Young-diagram inequalities for an SU(4) strip with four sites and one octagon per cell

For each n ∈ ℤ, the sites aₙ, bₙ, cₙ and dₙ have four states (colours), P swaps two sites, and

H = Σₙ [P(aₙ, bₙ) + P(aₙ, dₙ) + P(cₙ, bₙ₊₁) + P(bₙ, aₙ₊₁) + P(dₙ, cₙ₊₁)].

Bound the ground-state energy per cell, e, in exact rationals.

Bounds are rounded outwards (lower ones down, upper ones up), but values after ≈ are rounded to the nearest. The gap and percentages come from the printed bounds.

Averaged over n, let x = ⟨P(aₙ, bₙ)⟩, y = ⟨P(aₙ, dₙ) + P(cₙ, bₙ₊₁)⟩/2, z = ⟨P(bₙ, aₙ₊₁)⟩ and u = ⟨P(dₙ, cₙ₊₁)⟩, so that e = x + 2y + z + u. A block here is two groups of sites, with one coupling inside each and one between them. The sum P(A) of all swaps in a group equals Σ(column − row) over the boxes of its Young diagram, which has at most four rows and is written by row lengths. The swaps across are P(A; B) = P(A ∪ B) − P(A) − P(B), and α⊗β → γ gives the diagrams of A, B and A ∪ B. A block's lowest level, averaged over its images under the lattice's symmetries, is a linear inequality on the means, and a linear program combines these.

Single bonds give x ≥ −1, y ≥ −1, z ≥ −1 and u ≥ −1, so e ≥ −1 − 2 − 1 − 1 = −5. Such blocks of three, four, five or six gain nothing in x, y, z and u alone.

Bring in the uncoupled p = ⟨P(bₙ, dₙ) + P(cₙ, aₙ₊₁)⟩/2, which must cancel in the end:
- P(b₁, c₁, b₂, d₂; a₂) is least for [211]⊗[1] → [2111], at −5 + 2 = −3, so x + y + z + p ≥ −3.
- 2P(b₁, d₁; a₁) − P(b₁, d₁) is least for [11]⊗[1] → [111], at 2(−3 + 1) − (−1) = −3, tied with [2]⊗[1] → [21], so 2x + 2y − p ≥ −3.
Then e = (1/3)(x + y + z + p) + (1/3)(2x + 2y − p) + y + (2/3)z + u ≥ −1 − 1 − 1 − 2/3 − 1 = −14/3 ≈ −4.6667. An optimal point is x = −2/3, y = −1, z = −1, u = −1, p = −1/3.

Bring in the uncoupled q = ⟨P(aₙ, aₙ₊₁) + P(bₙ, bₙ₊₁)⟩/2 and r = ⟨P(bₙ, dₙ₊₁) + P(cₙ, aₙ₊₂)⟩/2, which must cancel in the end:
- 2P(b₁, c₁, d₂; a₂, b₂) − P(a₂, b₂) is least for [111]⊗[2] → [2111], at 2(−5 + 3 − 1) − 1 = −7, tied with [21]⊗[11] → [2111] and [21]⊗[2] → [221], so −x + 4y + 2z + 4p + 2q ≥ −7.
- 3P(b₁, b₂, d₂; a₂) − P(b₁, b₂, d₂) is least for [111]⊗[1] → [1111], at 3(−6 + 3) − (−3) = −6, tied with [21]⊗[1] → [211] and [3]⊗[1] → [31], so 3x + 3y + 3z − p − q − r ≥ −6.
- P(b₁, d₂) is ±1, so r ≥ −1.
Then e = (1/9)(−x + 4y + 2z + 4p + 2q) + (2/9)(3x + 3y + 3z − p − q − r) + (2/9)(2x + 2y − p) + (4/9)y + (1/9)z + u + (2/9)r ≥ −7/9 − 4/3 − 2/3 − 4/9 − 1/9 − 1 − 2/9 = −41/9 ≈ −4.5556. An optimal point is x = −5/9, y = −1, z = −1, u = −1, p = −1/9, q = −5/9, r = −1.

All two-group blocks of up to six among seven consecutive sites (ordered a₁, b₁, c₁, d₁, a₂, …), with 15 unknowns, give e ≥ −4.5015 from 15 inequalities, a separate certificate that is not printed. The uncoupled p, q and r were picked with hindsight, by trying subsets of the means in this program's certificate.

From above, take products of antisymmetrized blocks. A swap is −1 inside one, and between blocks its mean is the chance of equal colours. Periods of 1, 2 and 3 cells were searched.
- Single sites, repeated every cell: give colour 1 to a₁, c₁ and colour 2 to b₁, d₁. Then x = 0, y = 0, z = 0 and u = 0, so e ≤ 0.
- Pairs, repeated every cell: antisymmetrize a₁d₁ in colours {1, 2} and c₁b₂ in colours {3, 4}. Then x = 0, y = −1, z = 0 and u = 0, so e ≤ −2.
- Up to four sites, repeated every cell: antisymmetrize c₁a₂b₂d₂ in a singlet. Then x = −1, y = −1, z = 1/4 and u = 1/4, so e ≤ −5/2 = −2.5.

Numerically, weighted clusters of 8 sites certify e ≥ −4.253 (0.3 s for the best cluster tried), and a matrix-product state of bond dimension 32 certifies e ≤ −3.039 (14 s). The gap between the rational bounds −4.5015 (from all two-group blocks) and −5/2 is 2.00, about 47% of the best upper bound's depth below the infinite-temperature energy of 1.25.

The matrix-product state has x = −0.824, y = −0.573, z = −0.277, u = −0.792, p = −0.197, q = 0.020 and r = 0.395 (uncertified).